Energy bounds for the spin-½ XX–Ising chain with nickel-mean bonds

An infinite chain has spins Sₙ of length ½ (ħ = 1). A bond of type A adds 0.75 (SˣₙSˣₙ₊₁ + SʸₙSʸₙ₊₁) to H, and one of type B adds SᶻₙSᶻₙ₊₁. The letters are those of the infinite word that A → ABBB, B → A generates. Bound the ground-state energy per site, e.

Bounds are rounded outwards (lower ones down, upper ones up). Gaps come from the printed bounds.

The word begins ABBBAAAABBBABBBABBBABBBA. The letter counts transform by [[1, 1], [3, 0]], with leading eigenvalue (1 + √13)/2, so A and B have frequencies (−1 + √13)/6 and (7 − √13)/6. Counting longer words in the substituted ones gives theirs likewise. Share each term equally among the windows of three spins that hold it. H is the sum of the windows' operators, so e is at least the mean of their lowest levels.

bonds | frequency | operator | lowest level
AA | (−5 + 2√13)/9 | 0.375 (Sˣ₁Sˣ₂ + Sʸ₁Sʸ₂) + 0.375 (Sˣ₂Sˣ₃ + Sʸ₂Sʸ₃) | −3√2/16 ≈ −0.2652
AB | (7 − √13)/18 | 0.375 (Sˣ₁Sˣ₂ + Sʸ₁Sʸ₂) + 0.5 Sᶻ₂Sᶻ₃ | −√13/16 ≈ −0.2253
BA | (7 − √13)/18 | 0.5 Sᶻ₁Sᶻ₂ + 0.375 (Sˣ₂Sˣ₃ + Sʸ₂Sʸ₃) | −√13/16 ≈ −0.2253
BB | (7 − √13)/9 | 0.5 Sᶻ₁Sᶻ₂ + 0.5 Sᶻ₂Sᶻ₃ | −0.25

So e ≥ −0.2445.

On four spins equal shares give −0.2418. Shares may depend on the word, if they still add up along the chain. These optimized and rounded ones do better:

bonds | frequency | operator | lowest level
AAA | (−10 + 4√13)/27 | 0.2 (Sˣ₁Sˣ₂ + Sʸ₁Sʸ₂) + 0.35 (Sˣ₂Sˣ₃ + Sʸ₂Sʸ₃) + 0.2 (Sˣ₃Sˣ₄ + Sʸ₃Sʸ₄) | −√113/40 ≈ −0.2658
AAB | (−5 + 2√13)/27 | 0.2 (Sˣ₁Sˣ₂ + Sʸ₁Sʸ₂) + 0.55 (Sˣ₂Sˣ₃ + Sʸ₂Sʸ₃) + Sᶻ₃Sᶻ₄ | −0.4211
ABB | (7 − √13)/18 | 0 | 0
BAA | (−5 + 2√13)/27 | Sᶻ₁Sᶻ₂ + 0.55 (Sˣ₂Sˣ₃ + Sʸ₂Sʸ₃) + 0.2 (Sˣ₃Sˣ₄ + Sʸ₃Sʸ₄) | −0.4211
BAB | (31 − 7√13)/54 | Sᶻ₁Sᶻ₂ + 0.75 (Sˣ₂Sˣ₃ + Sʸ₂Sʸ₃) + Sᶻ₃Sᶻ₄ | −0.625
BBA | (7 − √13)/18 | 0 | 0
BBB | (7 − √13)/18 | Sᶻ₂Sᶻ₃ | −0.25

So e ≥ −0.2264.

On five spins equal shares give −0.2345. These optimized and rounded ones do better:

bonds | frequency | operator | lowest level
AAAA | (−5 + 2√13)/27 | 0.1 (Sˣ₁Sˣ₂ + Sʸ₁Sʸ₂) + 0.25 (Sˣ₂Sˣ₃ + Sʸ₂Sʸ₃) + 0.3 (Sˣ₃Sˣ₄ + Sʸ₃Sʸ₄) + 0.1 (Sˣ₄Sˣ₅ + Sʸ₄Sʸ₅) | −(2 + √65)/40 ≈ −0.2516
AAAB | (−5 + 2√13)/27 | 0.1 (Sˣ₁Sˣ₂ + Sʸ₁Sʸ₂) + 0.35 (Sˣ₂Sˣ₃ + Sʸ₂Sʸ₃) + 0.65 (Sˣ₃Sˣ₄ + Sʸ₃Sʸ₄) + Sᶻ₄Sᶻ₅ | −0.5251
AABB | (−5 + 2√13)/27 | 0.3 Sᶻ₄Sᶻ₅ | −0.075
ABBB | (7 − √13)/18 | 0.2 Sᶻ₃Sᶻ₄ | −0.05
BAAA | (−5 + 2√13)/27 | Sᶻ₁Sᶻ₂ + 0.65 (Sˣ₂Sˣ₃ + Sʸ₂Sʸ₃) + 0.4 (Sˣ₃Sˣ₄ + Sʸ₃Sʸ₄) + 0.1 (Sˣ₄Sˣ₅ + Sʸ₄Sʸ₅) | −0.5433
BABB | (31 − 7√13)/54 | 0.5 Sᶻ₁Sᶻ₂ + 0.4 (Sˣ₂Sˣ₃ + Sʸ₂Sʸ₃) + 0.5 Sᶻ₃Sᶻ₄ + 0.3 Sᶻ₄Sᶻ₅ | −(3 + 2√41)/40 ≈ −0.3952
BBAA | (−5 + 2√13)/27 | 0.3 Sᶻ₁Sᶻ₂ | −0.075
BBAB | (31 − 7√13)/54 | 0.3 Sᶻ₁Sᶻ₂ + 0.5 Sᶻ₂Sᶻ₃ + 0.35 (Sˣ₃Sˣ₄ + Sʸ₃Sʸ₄) + 0.5 Sᶻ₄Sᶻ₅ | −(3 + √149)/40 ≈ −0.3802
BBBA | (7 − √13)/18 | 0.2 Sᶻ₂Sᶻ₃ | −0.05

So e ≥ −0.2220.

From above, cut the chain into blocks in symmetrized ground states, so that cut bonds average to zero. For example, open blocks have ground energies −0.375 for A, −0.250 for B, −0.839 for AAA, −0.706 for AAB, −0.701 for ABB, −0.625 for BAB and −0.750 for BBB. Optimized cuts give e ≤ −0.156 for blocks of up to 2 spins, −0.189 for 4, −0.195 for 6, −0.203 for 8, −0.206 for 10, −0.209 for 12 and −0.2108 for 14. With up to six, the main blocks are BBABB (26% of the spins), BBBAA (17%) and AAA (15%). After 8 substitutions A and B become blocks of 1159 and 508 spins that tile the chain with the frequencies of A and B. On them, matrix-product states of bond dimension 16 have energies of at most −255.100 and −111.656, so the mean energy over the mean length gives e ≤ −0.21999.

In the optimized lower bounds below, each window may pass to the next any operator on their common spins, which can beat the shares printed above. A gap is the distance to −0.21999, as a fraction of |e| ≈ 0.21999.

spins | words | equal shares | gap | optimized | gap | time
3 | 4 | −0.2445 | 11% | −0.2445 | 11% | 0.2 s
4 | 7 | −0.2418 | 9.9% | −0.2258 | 2.6% | 0.5 s
5 | 9 | −0.2345 | 6.6% | −0.2218 | 0.82% | 1 s
6 | 10 | −0.233 | 5.9% | −0.22020 | 0.095% | 2 s

Hence −0.22020 ≤ e ≤ −0.21999. The lower bound comes from the optimized windows of six spins in this table, by a separate certificate that is not printed.